A ring of 16 squares around 1/10 of a flux quantum

· A B C D E
F G ○ ○ ○ H
I ○ ○ J K L
M N O P · ·

A flux f = 1/10 threads the hole ○, and the lettered unit squares are field-free, with Neumann walls. Bound the lowest eigenvalue λ₁ of the continuum magnetic Laplacian.

Bounds, including those on the difference between two levels, are rounded outwards (lower ones down, upper ones up). Gaps and that difference come from the printed bounds.

For an upper bound, let ψ have constant modulus, and let its phase change only across the strips from the hole to the outside: B, C, D, H, I, K, N and O of length 1; AG, FG and JP of length 2; JKL of length 3. They cross at right angles in G, J and K, and add like resistors, to Σ1/length = 59/6, so λ₁ ≤ (π/5)²/(16×59/6) ≤ 0.00251.

From below, split ψ into its means on the squares and a remainder, which costs at least π². That gives 1/λ₁ ≤ 1/a + 1/π², where a is the lowest level of the squares' graph Laplacian, with the phase π/5 on MN. Less 0.00154, that matrix has these Gaussian pivots:

square | neighbours | diagonal | pivot
A | B G | 1.99846 | 1.998
B | A C | 1.99846 | 1.498
C | B D | 1.99846 | 1.331
D | C E | 1.99846 | 1.247
E | D H | 1.99846 | 1.197
F | G I | 1.99846 | 1.998
G | A F | 1.99846 | 0.662
H | E L | 1.99846 | 1.120
I | F M | 1.99846 | 1.106
J | K P | 1.99846 | 1.998
K | J L | 1.99846 | 1.498
L | H K | 1.99846 | 0.426
M | I N | 1.99846 | 1.069
N | M O | 1.99846 | 1.063
O | N P | 1.99846 | 1.058
P | J O | 1.99846 | 3.1×10⁻⁵

All 16 are positive, so a > 0.00154 and λ₁ ≥ 0.00153. On Crouzeix–Raviart triangles of diameter h:

h | edges | Liu's bound | linear Ritz | gap/Ritz | time
1 | 112 | 0.00176 | 0.00220 | 20% | 20 ms
1/2 | 416 | 0.00186 | 0.00204 | 8.8% | 30 ms
1/4 | 1600 | 0.001905 | 0.001976 | 3.6% | 60 ms
1/8 | 6272 | 0.001925 | 0.001953 | 1.4% | 0.2 s

Given Liu's bound on a higher level, Lehmann–Goerisch with quartic elements encloses two.

f | graph bound | given | λ₁ | λ₂ | strips' bound
1/10 | 0.00153 | λ₃ ≥ 0.23 | 0.001938 to 0.001939 | 0.1542 to 0.1543 | 3π²/11800 ≤ 0.00251
1/5 | 0.00615 | λ₃ ≥ 0.272 | 0.007750 to 0.007751 | 0.1228 to 0.1229 | 3π²/2950 ≤ 0.0101
3/10 | 0.0137 | λ₃ ≥ 0.317 | 0.01742 to 0.01743 | 0.09437 to 0.09438 | 27π²/11800 ≤ 0.0226
2/5 | 0.0245 | λ₃ ≥ 0.365 | 0.03094 to 0.03095 | 0.06951 to 0.06952 | 6π²/1475 ≤ 0.0402
9/20 | 0.0310 | λ₃ ≥ 0.388 | 0.03912 to 0.03913 | 0.05849 to 0.05850 | 243π²/47200 ≤ 0.0509
1/2 | 0.0382 | λ₃ ≥ 0.402 | 0.047319 to 0.047322 | 0.049346 to 0.049349 | 3π²/472 ≤ 0.0628

At f = 1/2 they avoid crossing by 0.00202 to 0.00203, and the lower quartic state has these probabilities, in percent and uncertified:

   ·  5.6  3.1  1.0  0.1  0.3
 9.2  7.4    ○    ○    ○  1.5
10.8    ○    ○  8.0  5.5  3.3
11.9 11.9 10.9  9.5    ·    ·